Choosing moments to bound the energy of a six-site cluster with 10 bonds in the attractive Hubbard model

The six sites have one orbital each, and the 10 bonds are 1–2–3–4–5, 1–4, 1–5, 1–6, 2–6, 3–6 and 4–6. The Hamiltonian is H = −t Σ hᵢⱼ + U Σ nᵢ↑nᵢ↓, where hᵢⱼ = Σσ (c†ᵢσ cⱼσ + h.c.) hops along a bond. Here t = 1 and U = −2, so energies are in units of t.

E₀ is the lowest energy of this finite lattice model with five electrons. Which of 10 families of constraints raise a lower bound on it most cheaply?

Bounds are rounded outwards (lower ones down, upper ones up). Unless stated otherwise, gaps and percentages come from the printed numbers.

The one-electron levels are −3.468, −0.913, 0, 0.799, 1.582 and 2, so five free electrons leave an open shell, with one in the orbital at 0, at a total of −8.76. With the interaction, the best determinant found gives E₀ ≤ −10.7914, and a Lanczos vector of spin 1/2 over 300 determinants gives E₀ ≤ −11.0615. Their difference, 0.2701, serves as the correlation energy.

A ground state chosen with total Sᶻ = ½ makes the matrix ⟨A†B⟩ positive semidefinite for A, B in any list of operators, and has ⟨A†(Σnᵢ − 5)⟩ = ⟨A†(Sᶻ − ½)⟩ = 0, so the least ⟨H⟩ under these conditions is a lower bound. The first list has 1, cᵢσ, nᵢ, nᵢ↑nᵢ↓, cᵢ↑cᵢ↓, the spins Sᵢ and their adjoints. Operators that lead to an impossible sector are set to annihilate the state. Averaging over the symmetry (1↔4, 2↔3) leaves 123 unknown moments, and the bound is −12.7614, which up to rounding is the free value plus U for two pairs. No state has the optimal moments found. They make site 6 empty, single and double with probabilities p₀ = 0.7019, p₁ = 0.0002 and p₂ = 0.2979, for which Cauchy–Schwarz limits √(⟨h₁₆⟩² + ⟨h₂₆⟩² + ⟨h₃₆⟩² + ⟨h₄₆⟩²) to √(8p₁)(√p₀ + √p₂) = 0.06, yet they have √(0.568² + 1.156² + 1.156² + 0.568²) = 1.82.

At site 2 the equations of motion are
  [c₂↑, H] = −c₁↑ − c₃↑ − c₆↑ − 2n₂↓c₂↑,
  [n₂↓c₂↑, H] = −2n₂↓c₂↑ − (n₂↓c₁↑ − S⁻₂c₁↓ + c†₁↓c₂↑c₂↓) − (n₂↓c₃↑ − S⁻₂c₃↓ + c†₃↓c₂↑c₂↓) − (n₂↓c₆↑ − S⁻₂c₆↓ + c†₆↓c₂↑c₂↓).
They suggest some of these 10 candidates, each taken together with adjoints, spin-rotated images and i ↔ j:
- Hubbard operators: nᵢ↓cᵢ↑ on the 6 sites
- bond hops: c†ᵢσ cⱼσ′ on the 10 bonds
- charge-dressed electrons: nᵢcⱼ↑ on the 10 bonds
- pair-dressed holes: c†ⱼ↓cᵢ↑cᵢ↓ on the 10 bonds
- spin twists: Sᵢ×Sⱼ on the 10 bonds
- spin-dressed Hubbard operators: Sᶻᵢ(nⱼ↓ − ½)cⱼ↑ + S⁻ᵢ(nⱼ↑ − ½)cⱼ↓ on the 10 bonds
- distant charge dressings: nᵢcₖ↑ on the 5 pairs i, k two bonds apart
- distant pair dressings: c†ₖ↓cᵢ↑cᵢ↓ on the 5 pairs i, k two bonds apart
- two-site density matrices: ρ ⪰ 0 on the 10 bonds
- three-site density matrices: ρ ⪰ 0 on the 15 connected triples

Each round tries every candidate left. The table gives the share of the remaining gap that it closes, and in brackets the moments that it adds. Of those that close at least 2% and a third of the round's largest share, the best per added moment is kept. A row ends when its family is kept. We stop after six rounds. Figures for sets whose bounds aren't printed use unrounded values.

candidate | round 1 | round 2 | round 3 | round 4 | round 5 | round 6
Hubbard operators | 81% (50)
bond hops | 80% (353) | 30% (333) | 25% (301) | 21% (301) | 13% (235) | 5% (210)
charge-dressed electrons | <0.1% (263) | 40% (281) | 47% (268) | 54% (358)
pair-dressed holes | 0% (241) | 37% (301) | 32% (417) | 38% (481) | 56% (360)
spin twists | 0% (76) | 0% (76) | 0.1% (76) | 0% (76) | 0% (76) | 0% (76)
spin-dressed Hubbard operators | 13% (339) | 11% (332) | 9% (501) | 12% (616) | 14% (853) | 9% (1018)
distant charge dressings | 0% (98) | 36% (120)
distant pair dressings | 0% (87) | 32% (115) | 35% (158)
two-site density matrices | 39% (32) | 7% (0) | 3% (0) | 4% (0) | 2% (0) | 0.2% (0)
three-site density matrices | 77% (1328) | 62% (1278) | 49% (1238) | 52% (1198) | 51% (994) | 44% (876)

round | added | moments | largest block | seconds for the kept set | E₀ ≥ | gap/correlation energy
1 | Hubbard operators | 173 | 11 | 0.06 | −11.3818 | 119%
2 | distant charge dressings | 293 | 14 | 0.1 | −11.2665 | 76%
3 | distant pair dressings | 451 | 20 | 0.2 | −11.1942 | 49%
4 | charge-dressed electrons | 809 | 26 | 0.8 | −11.1231 | 23%
5 | pair-dressed holes | 1169 | 36 | 2.1 | −11.0886 | 10%
6 | three-site density matrices | 2045 | 36 | 9.0 | −11.0768 | 5.7%

The charge-dressed electrons work together with the Hubbard operators: they raise the bound by under 0.001 in round 1, but by 0.128 in round 2. Once the Hubbard operators are in, the gain from bond hops falls from 1.366 to 0.097. Leaving one family out of the final set multiplies its gap by 2.2 (Hubbard operators), 1.41 (distant charge dressings), 1.59 (distant pair dressings), 2.1 (charge-dressed electrons), 1.98 (pair-dressed holes) and 1.77 (three-site density matrices).

Here are some uncertified moments of the optima found, beside the symmetry-averaged trial state's. Spin correlations are left out where the energy needn't fix them yet.

moment | round 1 | round 2 | round 6 | trial state
⟨n₁⟩ | 0.835 | 0.833 | 0.809 | 0.807
⟨n₂⟩ | 0.892 | 0.890 | 0.908 | 0.908
⟨n₅⟩ | 0.966 | 0.981 | 1.019 | 1.024
⟨n₆⟩ | 0.580 | 0.574 | 0.549 | 0.546
⟨n₁↑n₁↓⟩ | 0.250 | 0.233 | 0.193 | 0.189
⟨n₂↑n₂↓⟩ | 0.289 | 0.274 | 0.248 | 0.244
⟨n₅↑n₅↓⟩ | 0.324 | 0.315 | 0.322 | 0.323
⟨n₆↑n₆↓⟩ | 0.130 | 0.126 | 0.103 | 0.102
⟨h₁₂⟩ | 0.734 | 0.739 | 0.725 | 0.724
⟨h₁₄⟩ | 0.637 | 0.627 | 0.647 | 0.648
⟨h₁₅⟩ | 1.097 | 1.131 | 1.168 | 1.175
⟨h₁₆⟩ | 0.622 | 0.592 | 0.574 | 0.570
⟨h₂₃⟩ | 0.766 | 0.746 | 0.747 | 0.748
⟨h₂₆⟩ | 1.004 | 1.028 | 1.067 | 1.073
⟨S₁·S₂⟩ | – | – | −0.031 | −0.030
⟨S₁·S₄⟩ | – | – | −0.019 | −0.022
⟨S₁·S₅⟩ | – | – | −0.091 | −0.091
⟨S₁·S₆⟩ | – | – | −0.023 | −0.025
⟨S₂·S₃⟩ | – | – | −0.031 | −0.031
⟨S₂·S₆⟩ | – | – | −0.080 | −0.082

With the multipliers checked in interval arithmetic, the families kept give −11.0768 ≤ E₀ ≤ −11.0615. For other values of U, here is the bracket with the first list and Hubbard operators, and the share of it that one more family closes.

U | −8 | 1 | 2 | 4 | 8 | 16
E₀ ≤ | −20.583 | −7.843 | −7.086 | −5.996 | −4.843 | −3.975
E₀ ≥ | −21.871 | −7.931 | −7.356 | −6.601 | −5.754 | −4.964
bond hops | 7% | 35% | 25% | 18% | 14% | 10%
charge-dressed electrons | 31% | 44% | 32% | 21% | 17% | 17%
pair-dressed holes | 26% | 28% | 18% | 10% | 8% | 6%
spin twists | 0% | 0% | 0% | 0% | 0% | 0%
spin-dressed Hubbard operators | 5% | 20% | 17% | 17% | 19% | 26%
distant charge dressings | 23% | 28% | 24% | 20% | 17% | 19%
distant pair dressings | 24% | 29% | 25% | 20% | 16% | 12%
two-site density matrices | 11% | 8% | 7% | 6% | 11% | 17%
three-site density matrices | 59% | 53% | 52% | 56% | 62% | 69%